Density-matrix bounds for HMgPH₂ as the orbital space grows

The model geometry is Cs, with these bond lengths in Å: Mg–P 2.47; Mg–H1 1.72; P–H2, P–H3 1.41. Angles: P–Mg–H1 180°, H2–P–Mg 93°, H2–P–H3 94°. H(M) is the Coulomb Hamiltonian of 10 electrons in the 5 highest filled orbitals of restricted Hartree–Fock/cc-pVDZ and the first M − 5 of their MP2 natural virtual orbitals, with 10 inner orbitals (8 a′, 2 a″) kept full. This finite model is defined by its integrals in double precision, and its lower bounds say nothing about the continuum.

Orbitals (Cs labels; main atomic weights; outer means beyond the valence shells):
1 (a′): σ(P–H); P 3s 61%, H2/H3 1s 29%
2 (a″): σ(P–H); H2/H3 1s 54%, P 3p 45%
3 (a′): σ(Mg–P, Mg–H1); P 3p 33%, Mg 3s 26%, H1 1s 26%
4 (a′): σ(Mg–H1); H1 1s 37%, P 3p 33%
5 (a′): σ(Mg–P); P 3p 79%, H1 1s 10%
6 (a′): σ*(Mg–P, Mg–H1); P 3p 28%, Mg 3s 24%, H2/H3 1s 16%, non-valence 18%
7 (a″): σ*(P–H); P 3p 53%, H2/H3 1s 41%
8 (a′): σ*(Mg–P, Mg–H, P–H); Mg 3s 20%, H2/H3 1s 18%, P 3p 16%, non-valence 25%
9 (a′): outer
10 (a″), 11 (a′): outer P d

E(M) is its lowest singlet eigenvalue, in millihartree (mEh) from the Hartree–Fock determinant Φ, at −542.0804 hartree. How tight are the lower bounds at M = 6, 7, 8, 9, 10 and 11, and does a bound for one space hold in the next?

Energy bounds are rounded outwards (lower ones down, upper ones up), and the tabulated MP2, CCSD and CCSD(T) energies towards E. The gaps and percentages that follow come from the printed numbers, and are rounded up where marked ≤.

⟨H⟩ is linear in the one- and two-electron density matrices (the moments), so its minimum under conditions that every state obeys is a lower bound, here certified in interval arithmetic. The minimizing moments are called the optimum. With annihilators a, occupations n = a†a and their total N, ⟨B†B⟩ ≥ 0 for any linear combination B of monomials aa (D), a†a† (Q) or a†a (G). For aaa (T1) or a†aa (T2), the three-electron terms cancel in ⟨B†B + BB†⟩ ≥ 0. The moments are spin-invariant, and obey the sum rules ⟨X(N − 10)⟩ = ⟨XS_z⟩ = 0 for X = 1 or a†a.

The MP2 occupations of orbitals 6 to 11 are 0.025, 0.024, 0.017, 0.015, 0.014, 0.010. Full CI gives the trial states Ψ, which are numerically exact.
M | determinants | totally symmetric singlet functions | distinct moments | E ≤
6 | C(6,5)² = 36 | 16 | 237 | −9.8360
7 | C(7,5)² = 441 | 106 | 365 | −25.3907
8 | C(8,5)² = 3,136 | 616 | 616 | −38.7856
9 | C(9,5)² = 15,876 | 2,744 | 990 | −53.44
10 | C(10,5)² = 63,504 | 9,800 | 1,391 | −70.80
11 | C(11,5)² = 213,444 | 30,744 | 2,041 | −86.36

Lower bounds, each with its gap over the correlation energy −E(M) and its seconds (– was not run):
M | DQ | DQG | DQG+T1 | DQG+T1+T2
6 | −9.8361 (≤ 0.0011%, 0.09) | −9.8361 (≤ 0.0011%, 0.2) | −9.8361 (≤ 0.0011%, 0.3) | −9.8361 (≤ 0.0011%, 1.2)
7 | −44.50 (75%, 0.2) | −26.644 (4.9%, 0.3) | −25.950 (2.2%, 0.7) | −25.3974 (0.026%, 4.0)
8 | −120.6 (211%, 0.4) | −44.88 (16%, 0.8) | −41.30 (6.5%, 1.4) | −38.8658 (0.21%, 11)
9 | −221.5 (314%, 1.1) | −67.86 (27%, 1.7) | −59.21 (11%, 3.7) | –
10 | −392 (454%, 1.7) | −93.9 (33%, 3.1) | −79.37 (12%, 6.7) | –
11 | −583 (575%, 5.4) | −117.5 (36%, 6.4) | −99.08 (15%, 16) | –
At M = 6 there are only two holes, for which Q is exact.

At M = 7 (moments are uncertified), the DQG optimum violates T2, for example on orbitals 3 [σ(Mg–P, Mg–H1)], 5 [σ(Mg–P)], 6 [σ*(Mg–P, Mg–H1)] and 7 [σ*(P–H)]. Take B₁ = a†₆↓a₇↑a₅↑, B₂ = a†₇↓a₆↑a₃↑ and B₃ = a†₇↓a₆↑a₅↑, with {B₁†, B₂} = 0 (braces are anticommutators).
rounded mean of | Ψ | DQG
{B₁†, B₁} = n₅↑(1−n₆↓)n₇↑ + (1−n₅↑)n₆↓(1−n₇↑) = n₆↓ − n₅↑n₆↓ + n₅↑n₇↑ − n₆↓n₇↑ | 0.01767 | 0.01441
{B₂†, B₂} = n₃↑n₆↑(1−n₇↓) + (1−n₃↑)(1−n₆↑)n₇↓ | 0.01179 | 0.00884
{B₃†, B₃} = n₅↑n₆↑(1−n₇↓) + (1−n₅↑)(1−n₆↑)n₇↓ | 0.00328 | 0.00276
{B₁†, B₃} = −[n₅↑ + (1−n₅↑)]a†₇↑a†₇↓a₆↓a₆↑ = −a†₇↑a†₇↓a₆↓a₆↑ | −0.00528 | −0.00589
{B₂†, B₃} = [n₆↑(1−n₇↓) − (1−n₆↑)n₇↓]a†₃↑a₅↑ = (n₆↑ − n₇↓)a†₃↑a₅↑ | 0.00298 | 0.00291
For B = B₁ − B₂ + 3B₃, the last column gives ⟨B†B + BB†⟩ = 0.01441 + 0.00884 + 9×0.00276 − 6×0.00589 − 6×0.00291 = −0.00471, against 0.00942 in Ψ. Alone, this 3×3 block gives E ≥ −26.642, closing 0.2% of the gap.

At M = 8, the DQG optimum violates T1, for example on orbitals 3 [σ(Mg–P, Mg–H1)], 5 [σ(Mg–P)], 6 [σ*(Mg–P, Mg–H1)] and 8 [σ*(Mg–P, Mg–H, P–H)]. Take B₁ = a₈↑a₆↑a₃↑ and B₂ = a₈↑a₆↑a₅↑.
rounded mean of | Ψ | DQG
{B₁†, B₁} = n₃↑n₆↑n₈↑ + (1−n₃↑)(1−n₆↑)(1−n₈↑) = 1 − n₃↑ − n₆↑ − n₈↑ + n₃↑n₆↑ + n₃↑n₈↑ + n₆↑n₈↑ | 0.0033 | 0.0047
{B₂†, B₂} = n₅↑n₆↑n₈↑ + (1−n₅↑)(1−n₆↑)(1−n₈↑) | 0.0010 | −0.0002
{B₁†, B₂} = [n₆↑n₈↑ − (1−n₆↑)(1−n₈↑)]a†₃↑a₅↑ = −(1 − n₆↑ − n₈↑)a†₃↑a₅↑ | 0.0016 | 0.0023
The last column's −0.0002 for B₂ is already impossible, and the cross term makes it worse. For B = B₁ − 2B₂, ⟨B†B + BB†⟩ = 0.0047 − 4×0.0002 − 4×0.0023 = −0.0053, against 0.0009 in Ψ. Alone, this 2×2 block gives E ≥ −44.81, closing 1.1% of the gap.

At M = 8, the DQG optimum violates T2, for example on orbitals 2 [σ(P–H)], 4 [σ(Mg–H1)], 5 [σ(Mg–P)], 6 [σ*(Mg–P, Mg–H1)], 7 [σ*(P–H)] and 8 [σ*(Mg–P, Mg–H, P–H)]. Take B₁ = a†₂↓a₇↑a₅↑, B₂ = a†₄↓a₆↑a₅↑ and B₃ = a†₅↓a₈↑a₅↑.
rounded mean of | Ψ | DQG
{B₁†, B₁} = (1−n₂↓)n₅↑n₇↑ + n₂↓(1−n₅↑)(1−n₇↑) = n₂↓ − n₂↓n₅↑ − n₂↓n₇↑ + n₅↑n₇↑ | 0.01590 | 0.01378
{B₂†, B₂} = (1−n₄↓)n₅↑n₆↑ + n₄↓(1−n₅↑)(1−n₆↑) | 0.00436 | 0.00249
{B₃†, B₃} = n₅↑(1−n₅↓)n₈↑ + (1−n₅↑)n₅↓(1−n₈↑) | 0.00166 | 0.00057
{B₁†, B₂} = −[n₅↑ + (1−n₅↑)]a†₄↓a†₇↑a₆↑a₂↓ = −a†₄↓a†₇↑a₆↑a₂↓ | −0.00219 | −0.00212
{B₁†, B₃} = −[n₅↑ + (1−n₅↑)]a†₅↓a†₇↑a₈↑a₂↓ = −a†₅↓a†₇↑a₈↑a₂↓ | 0.00063 | 0.00169
{B₂†, B₃} = −[n₅↑ + (1−n₅↑)]a†₅↓a†₆↑a₈↑a₄↓ = −a†₅↓a†₆↑a₈↑a₄↓ | 0.00017 | 0.00128
For B = B₁ + 2B₂ − 3B₃, the last column gives ⟨B†B + BB†⟩ = 0.01378 + 4×0.00249 + 9×0.00057 − 4×0.00212 − 6×0.00169 − 12×0.00128 = −0.00511, against 0.03370 in Ψ. Alone, this 3×3 block gives E ≥ −44.86, closing 0.3% of the gap.

At M = 9, the DQG optimum violates T1, for example on orbitals 3 [σ(Mg–P, Mg–H1)], 4 [σ(Mg–H1)], 5 [σ(Mg–P)], 8 [σ*(Mg–P, Mg–H, P–H)] and 9 [outer]. Take B₁ = a₈↑a₅↑a₃↑ and B₂ = a₉↑a₄↑a₃↑.
rounded mean of | Ψ | DQG
{B₁†, B₁} = n₃↑n₅↑n₈↑ + (1−n₃↑)(1−n₅↑)(1−n₈↑) = 1 − n₃↑ − n₅↑ − n₈↑ + n₃↑n₅↑ + n₃↑n₈↑ + n₅↑n₈↑ | 0.0043 | 0.0049
{B₂†, B₂} = n₃↑n₄↑n₉↑ + (1−n₃↑)(1−n₄↑)(1−n₉↑) | 0.0039 | 0.0002
{B₁†, B₂} = [n₃↑ + (1−n₃↑)]a†₅↑a†₈↑a₉↑a₄↑ = a†₅↑a†₈↑a₉↑a₄↑ | −0.0017 | −0.0023
In the last column the cross term's size exceeds the Cauchy–Schwarz limit √(0.0049×0.0002) = 0.0010. For B = B₁ + 2B₂, ⟨B†B + BB†⟩ = 0.0049 + 4×0.0002 − 4×0.0023 = −0.0035, against 0.0131 in Ψ. Alone, this 2×2 block gives E ≥ −67.84, closing 0.1% of the gap.

The best bounds enclose the fall in E at each step. The last two columns name the first trial state that lies below the smaller space's lower bound.
step | at least | at most | undercuts DQG | undercuts DQ
6 → 7 | −9.8361 − (−25.3907) = 15.5546 | −9.8360 − (−25.3974) = 15.5614 | M = 7 | M = 7
7 → 8 | −25.3974 − (−38.7856) = 13.3882 | −25.3907 − (−38.8658) = 13.4751 | M = 8 | M = 9
8 → 9 | −38.8658 − (−53.44) = 14.5742 | −38.7856 − (−59.21) = 20.4244 | M = 9 | none here
9 → 10 | −59.21 − (−70.80) = 11.59 | −53.44 − (−79.37) = 25.93 | M = 10 | none here
10 → 11 | −79.37 − (−86.36) = 6.99 | −70.80 − (−99.08) = 28.28 | none here | none here
So a bound does not carry over: the best one for M = 6, 7, 8, 9 or 10 is provably false in the next space.

Floating-point approximations, and the side of E(M) on which the bounds put them:
M | MP2 | CCSD | CCSD(T)
6 | −6.7 above | −9.8360 undecided | −9.8360 undecided
7 | −17.5 above | −25.316 above | −25.365 above
8 | −28.0 above | −38.58 above | −38.718 above
9 | −40.3 above | −52.90 above | −53.28 above
10 | −55.9 above | −69.86 above | −70.54 above
11 | −70.9 above | −84.97 above | −86.02 above
With all 36 virtual orbitals, MP2 gives −163.4.